A characteristic polynomial for the quantum dimer model on a graph of eight sites and 14 bonds

The bonds ⟨ij⟩ are 1–2, 1–3, 1–4, 2–4, 2–5, 3–4, 3–6, 4–5, 4–6, 4–7, 5–7, 6–7, 6–8, 7–8. The states are the coverings of all sites by disjoint bonds. Each way of re-pairing two dimers has amplitude −t, and adds v to the energy of the covering that allows it. Enclose the lowest eigenvalue E₀ for
  (a) t = 2; v = 5
  (b) t = 1; v = −1
  (c) t = 1; v = 5

Bounds are rounded outwards (lower ones down, upper ones up). Percentages come from the rounded numbers as printed.

(a) No off-diagonal element is positive, so by Perron–Frobenius some ground state is nonnegative and has every symmetry. Up to the site permutation (1 2)(3 5)(6 7), the amplitudes (with their weights) are ψ₁ on [1–2 3–4 5–7 6–8] (2), ψ₂ on [1–3 2–4 5–7 6–8] (2), ψ₃ on [1–3 2–5 4–6 7–8] (2). The weight w counts the configurations that share an amplitude. H is symmetric for the squared norm Σ wψ², and ⟨H⟩ = Σ wψ(Hψ)/Σ wψ². On the amplitudes, H acts as
  (Hψ)₁ = 5ψ₁ − 2ψ₂
  (Hψ)₂ = −2ψ₁ + 10ψ₂ − 2ψ₃
  (Hψ)₃ = −2ψ₂ + 8ψ₃
The sums of the principal minors, size by size, are 5 + 10 + 8 = 23; 46 + 40 + 76 = 162; 348. So q(x) = det(x − H) = x³ − 23x² + 162x − 348.

Expand about a whole number just below the spectrum: q(4 + u) = u³ − 11u² + 26u − 4. The roots u are real because H is Hermitian, and positive because the signs alternate. With cₖ the coefficient of uᵏ, Σ 1/u = −c₁/c₀ and Σ 1/u² = (c₁² − 2c₀c₂)/c₀², and each sum exceeds the term of the lowest root. Σ 1/u = 13/2 gives E₀ ≥ 4.1538 (Newton's step), and Σ 1/u² = (26² − 2·4·11)/4² gives E₀ ≥ 4 + 4/√588 ≥ 4.1649. The quotient of the sums is a weighted mean of the roots, so E₀ ≤ 4 + 26·4/588 ≤ 4.1769. The trial state ψ = (5, 2, 1) has Hψ = (21, 8, 4) and ⟨H⟩ = (210 + 32 + 8)/(50 + 8 + 2) = 25/6 ≤ 4.1667.

Hence 4.1649 ≤ E₀ ≤ 4.1667, a gap of 0.22% of the trial energy's depth below the best unsymmetrized configuration (at 5). Numerically (uncertified) E₀ ≈ 4.16522, so the upper bound has 82% of the slack.

(b) Now
  (Hψ)₁ = −ψ₁ − ψ₂
  (Hψ)₂ = −ψ₁ − 2ψ₂ − ψ₃
  (Hψ)₃ = −ψ₂ − 3ψ₃
The minors add to −1 − 2 − 3 = −6; 1 + 3 + 5 = 9; −2. So q(x) = x³ + 6x² + 9x + 2 = (x + 2)(x² + 4x + 1). The lowest root is E₀ = −2 − √3 ≈ −3.7321.

(c) Now
  (Hψ)₁ = 5ψ₁ − ψ₂
  (Hψ)₂ = −ψ₁ + 10ψ₂ − ψ₃
  (Hψ)₃ = −ψ₂ + 9ψ₃
The minors add to 5 + 10 + 9 = 24; 49 + 45 + 89 = 183; 436. So q(x) = x³ − 24x² + 183x − 436.

Now q(4 + u) = u³ − 12u² + 39u − 24. The roots u are real because H is Hermitian, and positive because the signs alternate. With cₖ the coefficient of uᵏ, Σ 1/u = −c₁/c₀ and Σ 1/u² = (c₁² − 2c₀c₂)/c₀², and each sum exceeds the term of the lowest root. Σ 1/u = 13/8 gives E₀ ≥ 4.6153, and Σ 1/u² = (39² − 2·24·12)/24² gives E₀ ≥ 4 + 24/√945 ≥ 4.7807. Their quotient gives E₀ ≤ 4 + 39·24/945 ≤ 4.9905. The trial state ψ = (5, 1, 0) has Hψ = (24, 5, −1) and ⟨H⟩ = (240 + 10)/(50 + 2) = 125/26 ≤ 4.8077.

Hence 4.7807 ≤ E₀ ≤ 4.8077, a gap of 14% of the trial energy's depth below the best unsymmetrized configuration (at 5). Numerically E₀ ≈ 4.7985, so the lower bound has 66% of the slack.